Li₃Be¹²⁺ as a chain with a short middle bond: a lower bound from the local energy of a combination of Slater functions

An electron moves around these fixed nuclei, with positions (x, y, z) in bohr:
  1: charge 4 at (0, 0, −1.61)
  2: charge 3 at (0, 0, −0.05)
  3: charge 3 at (0, 0, 1.15)
  4: charge 3 at (0, 0, 2.71)
E is the ground-state energy. In atomic units, without the constant repulsion between the nuclei, H = −∇²/2 + V, where V is the sum over the nuclei of −(charge)/(distance from the nucleus). Write Δ for ∇².
A variational calculation with many Gaussians gives E ≈ −11.75 (computed). The task is to prove a lower bound without a basis set.

Terms that are alike share a coefficient, and are written as sums:
  Σ is over all the nuclei
  Σ_A is over nucleus 1
  Σ_B is over nucleus 2
  Σ_C is over nucleus 3
  Σ_D is over nucleus 4
  Σ_K is over the pair (2, 3), 1.2 apart
  Σ_L is over the pair (1, 2), 1.6 apart
  Σ_M is over the pair (3, 4), 1.6 apart
Inside a sum, a is the electron's distance from the first nucleus and b from the second. So |∇a| = 1 and Δa = 2/a, and c = ∇a·∇b is the cosine of the angle between the directions to the two nuclei. Also r² = x² + y² + z².

For a positive function P, which may have cusps but no kink across a surface, the local energy of φ = P is
  W = Hφ/φ = V − ΔP/(2P).
For any state ψ, integration by parts gives ⟨ψ|H − W|ψ⟩ = ∫|∇ψ − ψ∇φ/φ|²/2 ≥ 0, so E ≥ inf W (Barta's inequality). If P is a linear combination of fixed functions, W ≥ a given bound is one linear constraint on the coefficients for each point, so the best bound comes from linear programs, and needs no integrals. Only a few constraints are active. Adding a multiple of f to P changes W at the rate ((V − W)f − Δf/2)/P. The sum of these rates, weighted by the active constraints' Lagrange multipliers, is the rate at which the best bound starts to change, so it gives the coefficient's sign. The exception is an f that outgrows P far away, as a negative coefficient would then make P negative. Limits are for ε → 0⁺. Where W diverges, the constraint is that its leading coefficient is not negative, and the rates are those of that coefficient. The rates use the printed coefficients. Multipliers and optimized values are only computed. The multipliers add up to 1, apart from those where W diverges, and negligible ones are left out. “Proved” means that P > 0 and W ≥ the bound were verified for all configurations by interval arithmetic on boxes, with 1/r as a coordinate far away, and with each pole bounded through its coefficient. Proved bounds are rounded down, and the gaps and their percentages come from the bounds and E as printed.

Far away, W tends to −k²/2 if P falls off as exp(−kr), so the bound can only approach E if k ≤ √(−2E) ≈ 4.85. Start with equal orbitals on all the nuclei, P = Σ(exp(−4.6a)). At a nucleus, W has a pole with coefficient 4.6/P minus the charge. For one nucleus of each kind:
  nucleus 1: P ≈ 1.001, coefficient 0.595
  nucleus 2: P ≈ 1.005, coefficient 1.577
  nucleus 3: P ≈ 1.005, coefficient 1.577
  nucleus 4: P ≈ 1.001, coefficient 1.595
No pole is negative, and E ≥ −16.2 is proved, which leaves a gap of 4.5 to the computed E. W is lowest at (0, 0, 0.55), 0.60 from nuclei 2 and 3, which is constraint (1).

Each new term comes from a scan of simple ones, with exponents and constants sized from the variational calculation. Every candidate in turn is added, with all the coefficients roughly optimized, and is set aside if that fails or makes them very large. One of the rest is picked by how close its bound comes to the computed E, with a penalty for a long formula. The other candidates shown are sampled afterwards, favouring those that gain, but leaving out any that beat it or nearly tie. Pairs of the candidates shown are tried too, though some may be skipped. A pair is kept only if it looks clearly better than those tried that include the term picked and have no tiny coefficient. The search also tries dropping a term that it added earlier. These tries are reported only when they are adopted.

Round 1. About 120 candidates are tried for a term βf, including these:
  f = z² exp(−4.6√(0.3 + r²))/(0.3 + r²), Δf = (2/(0.3 + r²) − 32.2z²/((0.3 + r²)√(0.3 + r²)) − 14z²/(0.3 + r²)² + 21.16r²z²/(0.3 + r²)² + 23r²z²/((0.3 + r²)²√(0.3 + r²)) + 8r²z²/(0.3 + r²)³) exp(−4.6√(0.3 + r²)).
  f = Σ_K(exp(−2.3a − 2.3b)), Δf = Σ_K((−4.6/a − 4.6/b + 10.58(1 + c)) exp(−2.3a − 2.3b)).
  f = z² exp(−6√(0.3 + r²)), Δf = (2 + 36r²z²/(0.3 + r²) + 6r²z²/((0.3 + r²)√(0.3 + r²)) − 42z²/√(0.3 + r²)) exp(−6√(0.3 + r²)).
  f = Σ_L(exp(−3a − 3b)), Δf = Σ_L((−6/a − 6/b + 18 + 18c) exp(−3a − 3b)).
  f = Σ_B(a exp(−4.6a)), Δf = Σ_B((2/a − 18.4 + 21.16a) exp(−4.6a)). It outgrows P far away, so β ≥ 0.
  f = Σ_D(exp(−4.6a)), Δf = Σ_D((21.16 − 9.2/a) exp(−4.6a)).
  f = Σ_B(a³ exp(−4.6a)), Δf = Σ_B((12a − 36.8a² + 21.16a³) exp(−4.6a)). It outgrows P far away, so β ≥ 0.
With all the coefficients optimized again:
  f | rate at (1) | best β | bound
  z² exp(−4.6√(0.3 + r²))/(0.3 + r²) | 1.8 | 1.9 | −15.1
  Σ_K(exp(−2.3a − 2.3b)) | 5.3 | 0.024 | −16.0
  z² exp(−6√(0.3 + r²)) | 0.36 | 6.0 | −15.0
  Σ_L(exp(−3a − 3b)) | −0.017 | no gain (meaning under about 1% of what is left to gain)
  Σ_B(a exp(−4.6a)) | 1.5 | 1.6 | −15.1
  Σ_D(exp(−4.6a)) | −0.0021 | no gain
  Σ_B(a³ exp(−4.6a)) | 0.68 | 4.4 | −14.9
Keep Σ_B(a³ exp(−4.6a)), so that P = Σ(exp(−4.6a)) + β Σ_B(a³ exp(−4.6a)).
With β = 4, E ≥ −15 is proved, which leaves a gap of 3.3.
At the optimum, the active constraints are:
  (1) (0, 0, 1.92), 0.77 from nucleus 3: multiplier 0.87
  (2) (0, 0, 0.32), 0.37 from nucleus 2: multiplier 0.13

Round 2. About 120 candidates are tried for a term γf, including these:
  f = Σ_L(exp(−2.3a − 2.3b)), Δf = Σ_L((−4.6/a − 4.6/b + 10.58(1 + c)) exp(−2.3a − 2.3b)).
  f = Σ_C(a³ exp(−4.6a)), Δf = Σ_C((12a − 36.8a² + 21.16a³) exp(−4.6a)).
  f = Σ_D(a³ exp(−4.6a)), Δf = Σ_D((12a − 36.8a² + 21.16a³) exp(−4.6a)).
  f = Σ_K((a + b)² exp(−2.3a − 2.3b)), Δf = Σ_K((4(a + b)/a − 4.6(a + b)²/a + 4(a + b)/b − 4.6(a + b)²/b + 4(1 + c) − 18.4(1 + c)(a + b) + 10.58(1 + c)(a + b)²) exp(−2.3a − 2.3b)).
  f = exp(−4.6√(0.1 + r²)), Δf = (21.16r²/(0.1 + r²) + 4.6r²/((0.1 + r²)√(0.1 + r²)) − 13.8/√(0.1 + r²)) exp(−4.6√(0.1 + r²)).
With all the coefficients optimized again:
  f | rates at (1), (2) | weighted sum | best γ | bound
  Σ_L(exp(−2.3a − 2.3b)) | −0.00023, −0.071 | −0.0094 | no gain
  Σ_C(a³ exp(−4.6a)) | 1.7, 0.14 | 1.5 | 2.9 | −14.2
  Σ_D(a³ exp(−4.6a)) | 1.7, −0.0039 | 1.5 | 0.088 | −14.8
  Σ_K((a + b)² exp(−2.3a − 2.3b)) | 0.70, 0.85 | 0.72 | 2.0 | −14.1
  exp(−4.6√(0.1 + r²)) | −0.0073, 3.8 | 0.49 | 2.3 | −14.7
Keep Σ_K((a + b)² exp(−2.3a − 2.3b)), so that P = Σ(exp(−4.6a)) + β Σ_B(a³ exp(−4.6a)) + γ Σ_K((a + b)² exp(−2.3a − 2.3b)).
With γ = 2 and β = 3, E ≥ −14.2 is proved, which leaves a gap of 2.5.

Round 3. So far k = 4.6. Try other values in P = Σ(exp(−ka)) + β Σ_B(a³ exp(−ka)) + γ Σ_K((a + b)² exp(−0.5ka − 0.5kb)), optimizing the coefficients for each:
  k = 3.4: no bound
  k = 3.8: no bound
  k = 4.2: −13.62
  k = 4.5: −13.96
  k = 4.6: −14.13
  k = 4.8: −14.54
Keep k = 4.2, so that P = Σ(exp(−4.2a)) + β Σ_B(a³ exp(−4.2a)) + γ Σ_K((a + b)² exp(−2.1a − 2.1b)).
With γ = 1.3 and β = 1.2, E ≥ −13.63 is proved, which leaves a gap of 1.9.
At the optimum, the active constraints are:
  (1) (0, 0, 0.31), 0.36 from nucleus 2: multiplier 0.55
  (2) (0, 0, −1.07), 0.54 from nucleus 1: multiplier 0.45

Round 4. About 120 candidates are tried for a term δf, including these:
  f = Σ_K(exp(−3.36a − 0.84b)), Δf = Σ_K((−6.72/a − 1.68/b + 0.7056(17 + 8c)) exp(−3.36a − 0.84b)).
  f = Σ_M((a + b)² exp(−2.1a − 2.1b)), Δf = Σ_M((4(a + b)/a − 4.2(a + b)²/a + 4(a + b)/b − 4.2(a + b)²/b + 4(1 + c) − 16.8(1 + c)(a + b) + 8.82(1 + c)(a + b)²) exp(−2.1a − 2.1b)).
  f = Σ_L(exp(−4.2a)/(0.3 + b)), Δf = Σ_L((−8.4/(a(0.3 + b)) + 17.64/(0.3 + b) − 2/(b(0.3 + b)²) + 8.4c/(0.3 + b)² + 2/(0.3 + b)³) exp(−4.2a)).
  f = Σ_L(exp(−4.2a)/(1 + b)), Δf = Σ_L((−8.4/(a(1 + b)) + 17.64/(1 + b) − 2/(b(1 + b)²) + 8.4c/(1 + b)² + 2/(1 + b)³) exp(−4.2a)).
  f = Σ_K(exp(−4.2a − 2.1b)), Δf = Σ_K((−8.4/a − 4.2/b + 4.41(5 + 4c)) exp(−4.2a − 2.1b)).
  f = Σ_B(a exp(−4.2a)), Δf = Σ_B((2/a − 16.8 + 17.64a) exp(−4.2a)).
With all the coefficients optimized again:
  f | rates at (1), (2) | weighted sum | best δ | bound
  Σ_K(exp(−3.36a − 0.84b)) | 2.0, −0.13 | 1.0 | 0.41 | −13.35
  Σ_M((a + b)² exp(−2.1a − 2.1b)) | −0.092, −0.0030 | −0.052 | no gain
  Σ_L(exp(−4.2a)/(0.3 + b)) | −0.015, 1.8 | 0.80 | 0.65 | −13.35
  Σ_L(exp(−4.2a)/(1 + b)) | −0.0055, 0.82 | 0.37 | 2.1 | −13.35
  Σ_K(exp(−4.2a − 2.1b)) | 0.95, −0.012 | 0.52 | 0.79 | −13.33
  Σ_B(a exp(−4.2a)) | 1.0, −0.039 | 0.53 | 0.65 | −13.40
Keep Σ_K(exp(−4.2a − 2.1b)), so that P = Σ(exp(−4.2a)) + β Σ_B(a³ exp(−4.2a)) + γ Σ_K((a + b)² exp(−2.1a − 2.1b)) + δ Σ_K(exp(−4.2a − 2.1b)).
With δ = 0.8, γ = 0.6 and β = 3, E ≥ −13.33 is proved, which leaves a gap of 1.6.
At the optimum, the active constraints are:
  (1) (0, 0, −1.195), 0.42 from nucleus 1: multiplier 0.78
  (2) (0, 0, 1.95), 0.76 from nucleus 4: multiplier 0.17
  (3) (0, 0, −0.4), 0.35 from nucleus 2: multiplier 0.04
  (4) (0, 0, 0.32), 0.37 from nucleus 2: multiplier 0.01

Round 5. About 120 candidates are tried for a term ηf, including these:
  f = Σ_L(exp(−3a − 3b)).
  f = Σ_L(ab exp(−2.1a − 2.1b)), Δf = Σ_L((2a/b + 2b/a − 4.2a(2 + c) − 4.2b(2 + c) + 2c + 8.82ab(1 + c)) exp(−2.1a − 2.1b)).
  f = Σ_A(a³ exp(−4.2a)), Δf = Σ_A((12a − 33.6a² + 17.64a³) exp(−4.2a)).
With all the coefficients optimized again:
  f | rates at (1), (2), (3), (4) | weighted sum | best η | bound
  Σ_L(exp(−3a − 3b)) | 0.37, −0.0000076, 0.28, −0.027 | 0.30 | 14 | −12.82
  Σ_L(ab exp(−2.1a − 2.1b)) | 0.12, −0.00088, −0.010, 0.012 | 0.093 | 1.5 | −13.24
  Σ_A(a³ exp(−4.2a)) | −0.23, −0.00024, −0.017, −0.020 | −0.18 | no gain
Keep Σ_L(exp(−3a − 3b)), so that P = Σ(exp(−4.2a)) + β Σ_B(a³ exp(−4.2a)) + γ Σ_K((a + b)² exp(−2.1a − 2.1b)) + δ Σ_K(exp(−4.2a − 2.1b)) + η Σ_L(exp(−3a − 3b)).
With η = 10, δ = 10, γ = 2.6 and β = 0.3, E ≥ −12.84 is proved, which leaves a gap of 1.1.

So far, P = Σ(exp(−4.2a)) + 0.3 Σ_B(a³ exp(−4.2a)) + 2.6 Σ_K((a + b)² exp(−2.1a − 2.1b)) + 10 Σ_K(exp(−4.2a − 2.1b)) + 10 Σ_L(exp(−3a − 3b))
gives E ≥ −12.84. The gap is 9.3% of the binding energy, −E.

The search went further. Those steps are left out, as each gained little or was not proved, but they did lead to a better bound. The best one proved is E ≥ −12.73, which leaves a gap of 0.98, and comes from
  P = Σ(exp(−4.2a)) + 3 Σ_K((a + b)² exp(−2.1a − 2.1b)) + 8 Σ_K(exp(−4.2a − 2.1b)) + 7 Σ_L(exp(−3a − 3b)) − 10 Σ_K(ab exp(−3a − 3b)).